Ground-state bootstrap of two coupled Kerr oscillators and one linear mode

Bosonic modes a, b and c have, with no cut-off on the number of quanta,
  H = a†²a² + a†a + b†²b² − b†b + 2c†c − (a†²b + b†a²) − 0.25(b†²c + c†b²) + (a†²c + c†a²).
Bound its lowest eigenvalue E₀ on both sides.

Bounds are rounded outwards (lower ones down, upper ones up). Widths and growth factors come from the printed numbers.

Means are taken in a ground state, averaged over a → −a and complex conjugation, so they are real. The equations of motion are
  [a, H] = 2a†a² − 2a†b + 2a†c + a
  [b, H] = 2b†b² − a² − 0.5b†c − b
  [c, H] = a² − 0.25b² + 2c
Stationarity, ⟨[O, H]⟩ = 0, gives
  O = b: 2⟨b†b²⟩ − ⟨a²⟩ − 0.5⟨c†b⟩ − ⟨b⟩ = 0
  O = c: ⟨a²⟩ − 0.25⟨b²⟩ + 2⟨c⟩ = 0
  O = a²: 4⟨a†a³⟩ − 4⟨a†ab⟩ + 4⟨a†ac⟩ + 4⟨a²⟩ − 2⟨b⟩ + 2⟨c⟩ = 0
  O = b²: 4⟨b†b³⟩ − 2⟨a²b⟩ − ⟨b†bc⟩ − 0.5⟨c⟩ = 0
  O = c²: 2⟨a²c⟩ − 0.5⟨b²c⟩ + 4⟨c²⟩ = 0
No operator lowers the ground energy, so ⟨O†[H, O]⟩ ≥ 0:
  O = a: −2⟨a†²a²⟩ + 2⟨b†a²⟩ − 2⟨c†a²⟩ − ⟨a†a⟩ ≥ 0
  O = a†: 2⟨a†²a²⟩ − 2⟨b†a²⟩ + 2⟨c†a²⟩ + 5⟨a†a⟩ + 1 ≥ 0
  O = b: −2⟨b†²b²⟩ + ⟨b†a²⟩ + 0.5⟨c†b²⟩ + ⟨b†b⟩ ≥ 0
  O = b†: 2⟨b†²b²⟩ − ⟨b†a²⟩ − 0.5⟨c†b²⟩ + 3⟨b†b⟩ − 1 ≥ 0
  O = a†a: 4⟨b†a²⟩ − 4⟨c†a²⟩ ≥ 0
  O = a†b: 2⟨a†²b†a²b⟩ − 2⟨a†b†²ab²⟩ + ⟨a†b†a³⟩ − 2⟨b†²a²b⟩ + 2⟨b†c†a²b⟩ + 0.5⟨a†c†ab²⟩ + 6⟨a†b†ab⟩ − 2⟨b†²b²⟩ + ⟨b†a²⟩ + 0.5⟨c†b²⟩ + 2⟨b†b⟩ ≥ 0

For a short certificate, H equals −4.7 + Σ v†Gv, where the positive pivots of G's Gaussian elimination show that it is a sum of squares:
  v = (b², a², c, b†b, c†, b, b†, 1), G = [0.08, 0, −0.25, 0, 0, −0.24, 0, −0.02; 0, 1, 1, 0, 0, −1, 0, −0.14; −0.25, 1, 1.987, −0.08, 0, −0.02, −0.01, 0.17; 0, 0, −0.08, 0.92, 0.08, 0.02, 0.22, −2; 0, 0, 0, 0.08, 0.013, 0.01, 0.02, −0.17; −0.24, −1, −0.02, 0.02, 0.01, 2.017, 0.02, 0.25; 0, 0, −0.01, 0.22, 0.02, 0.02, 0.063, −0.47; −0.02, −0.14, 0.17, −2, −0.17, 0.25, −0.47, 4.593], pivots ≈ 0.080, 1.0, 0.21, 0.89, 0.0058, 0.026, 0.0091, 0.19
    v†Gv = a†²a² + b†²b² − (a†²b + b†a²) + (a†²c + c†a²) − 0.25(b†²c + c†b²) − 0.14(a†² + a²) − b†b + 2c†c + 4.669
  v = (a, a†), G = [0.969, 0.14; 0.14, 0.031], pivots ≈ 0.97, 0.011
    v†Gv = 0.14(a†² + a²) + a†a + 0.031
So E₀ ≥ −4.7.

By themselves, squares O†O with O above weight 2 add nothing, since their leading terms can't cancel. They count in the rows that impose both ⟨O†O⟩ ≥ 0 and ⟨O†[H, O]⟩ ≥ 0. The weights are 1 for a and b and 2 for c. The table has the least and greatest ⟨H⟩ that the constraints allow, for all O up to a weight, from exactly checked semidefinite duals. The width between them is relative to 0.674, the best upper bound's gain over the best coherent state, whose energy is about −0.985.

constraints | free moments | lower | upper | width | seconds
squares only | 32 | −2.488 | none | — | 0.04
both, weight 2 | 44 | −2.488 | −0.175 | 3.4 | 0.1
both, weight 3 | 160 | −2.111 | −0.205 | 2.8 | 5
both, weight 4 | 397 | −1.659508 | −1.501 | 0.24 | 54

A trial state with 18 oscillator states a mode gives E₀ ≤ −1.659411. With constraints left out at weight 3, each bound's distance from the opposite end of the best interval, [−1.659508, −1.659411], grows by the factor in brackets:

restriction | lower | upper
O above weight 2 only annihilates | −2.481 (×1.8) | −0.180 (×1.0)
O above weight 2 has at most one creation operator | −2.270 (×1.4) | −0.205 (×1.0)
no O above weight 2 mixes modes | −2.488 (×1.8) | −0.175 (×1.0)
⟨O†[H, O]⟩ ≥ 0 only to weight 2, stationarity kept | −2.111 (×1.0) | −0.205 (×1.0)
⟨O†O⟩ only to weight 2 | −2.488 (×1.8) | −0.175 (×1.0)

With ⟨H⟩ at most the trial state's energy, the constraints bound other means, beside uncertified values.

mean of | certified at weight 3 | an optimum with squares only
a†a | [0.2, 2.2] | 1.45
b†b | [1.0, 2.2] | 1.85
c†c | [0.03, 1.7] | 1.21
a†²a² | [0.2, 5.2] | 3.87
a†² + a² | [−4.0, 1.7] | −1.51
a†b†ab | [0.1, 4.7] | 2.97

The best coherent state, rounded to a = 1.4i, b = −1.2 and c = 1.1, gives E₀ ≤ −0.952.